Consistent marginals for the spin-½ XX sawtooth chain with a field along x

Each cell n ∈ ℤ has spins aₙ and bₙ of length ½ (ħ = 1), and

H = Σₙ [aˣₙbˣₙ + aʸₙbʸₙ + bˣₙaˣₙ₊₁ + bʸₙaʸₙ₊₁ + aˣₙaˣₙ₊₁ + aʸₙaʸₙ₊₁ − 0.25 (aˣₙ + bˣₙ)].

Bound the ground-state energy per cell, e, by requiring a cluster's density matrix to look translation invariant.

Gaps and percentages come from the printed, rounded numbers, unless stated otherwise.

On the consecutive sites a₁, b₁, a₂, b₂, a₃ (written a₁…a₃), sharing each term equally among its copies gives

K = (1/2) (aˣ₁bˣ₁ + aʸ₁bʸ₁ + aˣ₂bˣ₂ + aʸ₂bʸ₂ + bˣ₁aˣ₂ + bʸ₁aʸ₂ + bˣ₂aˣ₃ + bʸ₂aʸ₃ + aˣ₁aˣ₂ + aʸ₁aʸ₂ + aˣ₂aˣ₃ + aʸ₂aʸ₃) − (1/12) (aˣ₁ + aˣ₂ + aˣ₃) − (1/8) (bˣ₁ + bˣ₂),

whose translates add up to H. The lowest of the 32 levels of K is −0.57002. So e ≥ −0.5701 (bounds are verified and rounded outwards). Averaged over translations, the true state has the same reduced density matrix (marginal) on a₁b₁a₂ and a₂b₂a₃, and minimizing ⟨K⟩ under that condition raises the bound to −0.5468. To see what matters, each row below requires one more operator to have the same mean on all its copies in the cluster. Each was picked for its gain and simplicity, from up to 13 tried at that step.

operator | copies' means in the previous optimal density matrix | e ≥ | part of the full gain so far | lost if only this row is dropped (from unrounded values)
aˣₙbˣₙ + aʸₙbʸₙ | −0.25, 0.06 | −0.5674 | 12% | 68%
bˣₙaˣₙ₊₁ + bʸₙaʸₙ₊₁ | −0.07, −0.42 | −0.5617 | 36% | 68%
aˣₙ | 0.03, −0.20, 0.03 | −0.5546 | 67% | 39%
aᶻₙbᶻₙaˣₙ₊₁ | 0.034, −0.018 | −0.5476 | 97% | 2%
aˣₙbᶻₙaᶻₙ₊₁ | 0.003, 0.012 | −0.5471 | 99% | 2%

The multipliers of these conditions add terms that cancel between translates. Rounded, they give the certificate

K′ = 0.42 (aˣ₁bˣ₁ + aʸ₁bʸ₁) + 0.58 (aˣ₂bˣ₂ + aʸ₂bʸ₂) + 0.58 (bˣ₁aˣ₂ + bʸ₁aʸ₂) + 0.42 (bˣ₂aˣ₃ + bʸ₂aʸ₃) + 0.5 (aˣ₁aˣ₂ + aʸ₁aʸ₂) + 0.5 (aˣ₂aˣ₃ + aʸ₂aʸ₃) − 0.05 aˣ₁ − 0.15 aˣ₂ − 0.05 aˣ₃ − 0.125 bˣ₁ − 0.125 bˣ₂ + 0.12 aᶻ₁bᶻ₁aˣ₂ − 0.12 aᶻ₂bᶻ₂aˣ₃ − 0.12 aˣ₁bᶻ₁aᶻ₂ + 0.12 aˣ₂bᶻ₂aᶻ₃.

The lowest of the 32 levels of K′ is −0.5475. So e ≥ −0.5475. The last row's −0.5471 uses the multipliers before rounding, and the full −0.5468 uses all the conditions, in separate certificates.

Matrix-product states of bond dimension χ give e ≤ −0.511 (χ = 2), −0.5219 (χ = 4), −0.5233 (χ = 8), −0.5241 (χ = 16) and −0.5242 (χ = 32). The best product state found has −0.4453, so the correlation energy is about 0.0789. The table's three lower bounds impose no condition, equal means for the terms of H, and equal marginals. The gap from the third to −0.5242 is given relative to the correlation energy.

best cluster tried of each length | states | no condition | terms of H | marginals | gap | time
a₁b₁a₂ | 8 | −0.625 | −0.625 | −0.625 | 128% | 0.3 s
a₁…b₂ | 16 | −0.806 | −0.625 | −0.625 | 128% | 0.01 s
a₁…a₃ | 32 | −0.5701 | −0.5546 | −0.5468 | 29% | 0.02 s
a₁…b₃ | 64 | −0.677 | −0.5542 | −0.539 | 19% | 0.05 s
a₁…a₄ | 128 | −0.557 | −0.538 | −0.5306 | 8.1% | 0.3 s
a₁…b₄ | 256 | −0.635 | −0.538 | −0.5281 | 4.9% | 4 s

Hence −0.5281 ≤ e ≤ −0.5242. The lower bound comes from the marginals on a₁…b₄, by a separate certificate that is not printed. On a₁…b₄, operators outside H close 72% of the gap left at −0.538.

uncertified mean | optimum on 5 spins | on 8 | trial state
aˣₙbˣₙ + aʸₙbʸₙ | −0.087 | −0.124 | −0.134
bˣₙaˣₙ₊₁ + bʸₙaʸₙ₊₁ | −0.087 | −0.127 | −0.134
aˣₙaˣₙ₊₁ + aʸₙaʸₙ₊₁ | −0.282 | −0.204 | −0.185
aˣₙ | −0.107 | −0.100 | −0.097
bˣₙ | 0.468 | 0.391 | 0.381
aᶻₙbᶻₙaˣₙ₊₁ | 0.007 | 0.006 | 0.004
aˣₙbᶻₙaᶻₙ₊₁ | 0.007 | 0.006 | 0.004

The optimum has entropy 0.55 bits on a₁…a₃ but 1.25 on a₁b₁a₂, a drop that no translation-invariant state can have. On a₁…b₄ the drop is 0.26 bits.

With coefficient g on O = aˣₙ + bˣₙ, equal marginals within a₁…a₄ and freshly optimized trial states with χ ≤ 16 give:

g | e ≥ | e ≤ | product state | gap | ⟨O⟩ at the optimum | in the trial state
−0.125 | −0.5037 | −0.5004 | −0.4082 | 3.6% | 0.083 | 0.052
−0.25 | −0.5306 | −0.5241 | −0.4453 | 8.2% | 0.294 | 0.284
−0.375 | −0.5744 | −0.5658 | −0.4863 | 11% | 0.400 | 0.374
−0.5 | −0.630 | −0.616 | −0.531 | 16% | 0.479 | 0.428
−0.75 | −0.751 | −0.732 | −0.633 | 19% | 0.490 | 0.486